Moment hierarchy for the spin-1/2 Heisenberg model on the breathing pyrochlore lattice, J = (0.4, 1)

Spins 1/2 sit on the infinite breathing pyrochlore lattice. Its 3D cell has four sites (A1 to A4), and A2(0,0,1) is A2 shifted by (0,0,1) cells. Each cell's twelve bonds form two symmetry classes:
class 1, J₁ = 0.4: A1–A2, A1–A3, A1–A4, A2–A3, A2–A4, A3–A4 (making tetrahedra)
class 2, J₂ = 1: A1–A2(0,0,1), A1–A3(0,−1,0), A1–A4(−1,0,0), A2–A3(0,−1,−1), A2–A4(−1,0,−1), A3–A4(−1,1,0) (making tetrahedra)
H = Σ J Sᵢ·Sⱼ counts each bond once, with ħ = 1. Bound the ground-state energy per site, e.

Bounds and proved ranges are rounded outwards (lower ends down, upper ends up), and a tiny safety margin can shift even round values. Gaps and percentages come from the printed numbers.

Let c₁, c₂ be the means of ⟨S·S⟩ over each class. Then e = 0.6 c₁ + 1.5 c₂. Adding angular momenta shows 3c₂ ≥ −3/4 on a triangle (A1, A2(0,0,1), A4(−1,0,0)) and 3c₁ ≥ −3/4 on a triangle (A1, A2, A4). Multiplying by 0.5 and 0.2 and summing gives e ≥ −0.5250.

Any state bounds e from above. These repeat a unit along the given cell vectors, perhaps with commuting or disjoint gates on top, so that interval arithmetic can evaluate them on the infinite lattice.
optimized unit | repeated by | e ≤
four unentangled spins | (1,0,0) (0,1,0) (0,0,1) | −0.175 + 10⁻⁶
four spins with 12 commuting gates exp(−iθSᶻSᶻ), one a bond, in local axes | (1,0,0) (0,1,0) (0,0,1) | −0.375 + 10⁻⁶
one 16-site cluster | (1,0,2) (1,0,0) (1,−2,0) | −0.3802
one 16-site cluster joined by four 4-site gates | (1,0,2) (1,0,0) (1,−2,0) | −0.3802

The matrix ⟨P†Q⟩ over any list of operators is positive semidefinite in every state. A ground state averaged over symmetries keeps its energy, so entries can be equated under translations and 24 point operations, and many vanish or coincide by spin symmetries and time reversal. Optimizing over the remaining entries, or moments, is a semidefinite program, whose dual certificate is verified in interval arithmetic. The list is centred on A1, with 1 included, and reach is the sum of an operator's sites' distances from the centre, in bonds. For example, with A1, A2, A2(0,0,1) as sites 0 to 2, the matrix's real part, summed over components, includes
P \ Q | S₀ | S₁ | S₂ | iS₀×S₁ | iS₀×S₂
S₀ | 3/4 | c₁ | c₂ | −c₁ | −c₂
S₁ | c₁ | 3/4 | ⟨S₁·S₂⟩ | c₁ | 0
S₂ | c₂ | ⟨S₁·S₂⟩ | 3/4 | 0 | c₂
iS₀×S₁ | −c₁ | c₁ | 0 | 3/8 − (1/2)c₁ | (1/2)⟨S₁·S₂⟩
iS₀×S₂ | −c₂ | 0 | c₂ | (1/2)⟨S₁·S₂⟩ | 3/8 − (1/2)c₂

rung | operators added (how many) | moments | e ≥ | relative gap to −0.3802 | uncertified c₁, c₂ | seconds
1 | Sᵢ to reach 1 (7) | 4 | −0.5251 | 38% | −0.25, −0.25 | <0.1
2 | Sᵢ to reach 3 (73) | 53 | −0.5251 | 38% | −0.25, −0.25 | <0.1
3 | Sᵢ·Sⱼ on bonds to reach 4 (48) | 127 | −0.4554 | 20% | −0.18, −0.23 | <0.1
4 | Sᵢ×Sⱼ on bonds to reach 5 (102) | 489 | −0.4201 | 10% | −0.13, −0.23 | 0.4
5 | rank-2 SᵢSⱼ on bonds to reach 4 (48) | 489 | −0.4201 | 10% | −0.13, −0.23 | 0.5
6 | products of spins two steps apart to reach 2 (81) | 1044 | −0.4185 | 10% | −0.13, −0.23 | 1
7 | three-spin products to reach 2 (60) | 1248 | −0.4031 | 6.0% | −0.10, −0.23 | 2
8 | Sᵢ·Sⱼ on bonds to reach 6 (168); rank-2 SᵢSⱼ on bonds to reach 5 (102); products of spins two steps apart to reach 3 (189); three-spin products to reach 5 (356) | 6678 | −0.4004 | 5.3% | −0.09, −0.23 | 110
Rank 2 is the symmetric traceless part of the tensor product, and pairs two steps apart get all three products. Three-spin products live on connected triples, as Sᵢ(Sⱼ·Sₖ) and Sᵢ·(Sⱼ×Sₖ).

Starting from rung 7's −0.4031, each group of operators is either dropped or extended by one shell, and the extensions' gains were used to choose rung 8:
operators | e ≥ if dropped | next reach (how many) | moments | e ≥ if extended
Sᵢ | −0.4132 | 4 (151) | 1783 | −0.4031
Sᵢ·Sⱼ on bonds | −0.4032 | 5 (102) | 1491 | −0.4031
Sᵢ×Sⱼ on bonds | −0.4192 | 6 (168) | 1704 | −0.4031
rank-2 SᵢSⱼ on bonds | −0.4031 | 5 (102) | 1491 | −0.4031
products of spins two steps apart | −0.4032 | 3 (189) | 1996 | −0.4030
three-spin products | −0.4185 | 3 (140) | 1485 | −0.4004
Dropping Sᵢ×Sⱼ on bonds costs most, 0.0161 or 70% of that rung's gap. Of the extensions that were run, that of three-spin products gains most, 0.0027 or 12% of that rung's gap. Adding Sᵢ·Sⱼ on bonds gained 0.0697 at first, but only 0.0001 of that is lost by dropping them now.

Rung 8 raises the −0.5250 worked out above to −0.4004, with a separate certificate that isn't printed. So −0.4004 ≤ e ≤ −0.3802, which is 0.2052 to 0.2254 below the unentangled state's −0.175. Diagonalizing 20 sites with periods (1,0,2) (1,−1,−1) (0,2,1) gives an uncertified −0.4042, which the lower bound rules out for the infinite lattice. Minimizing and maximizing a mean under rung 7 and e ≤ −0.3802 bounds it too.
symmetry-averaged mean | rung 8, uncertified | best trial state | proved range
c₁ | −0.086 | −0.018 | −0.169 to −0.009
c₂ | −0.232 | −0.246 | −0.250 to −0.186
S·S on A1–A2(−1,0,0) (2 steps) | 0.023 | not run | −0.049 to 0.094
S·S on A1–A1(1,0,0) (2 steps) | 0.024 | not run | −0.101 to 0.168
S·S on A1–A1(1,−1,0) (3 steps) | −0.007 | not run | −0.172 to 0.213
S·S on A1–A2(1,−1,0) (3 steps) | −0.009 | not run | −0.141 to 0.137
S·S on A1–A1(1,1,1) (4 steps) | 0.008 | not run | not run

At other values of J₁, rung 7 and a state with commuting gates, its repeating unit and angles chosen afresh for each row, give these bounds, beside the rung's uncertified means:
J₁ | e ≥ | e ≤ | relative gap | c₁ | c₂ | S·S on A1–A2(−1,0,0)
−0.2 | −0.3844 | −0.3749 | 2.5% | 0.08 | −0.24 | −0.03
0 | −0.3751 | −0.3749 | 0.053% | −0.0001 | −0.25 | 0.00
0.2 | −0.3815 | −0.3749 | 1.8% | −0.05 | −0.25 | 0.01
0.6 | −0.4379 | −0.3749 | 17% | −0.13 | −0.21 | 0.03
0.8 | −0.4820 | −0.3916 | 23% | −0.16 | −0.19 | 0.04
1.2 | −0.5881 | −0.4778 | 23% | −0.19 | −0.16 | 0.04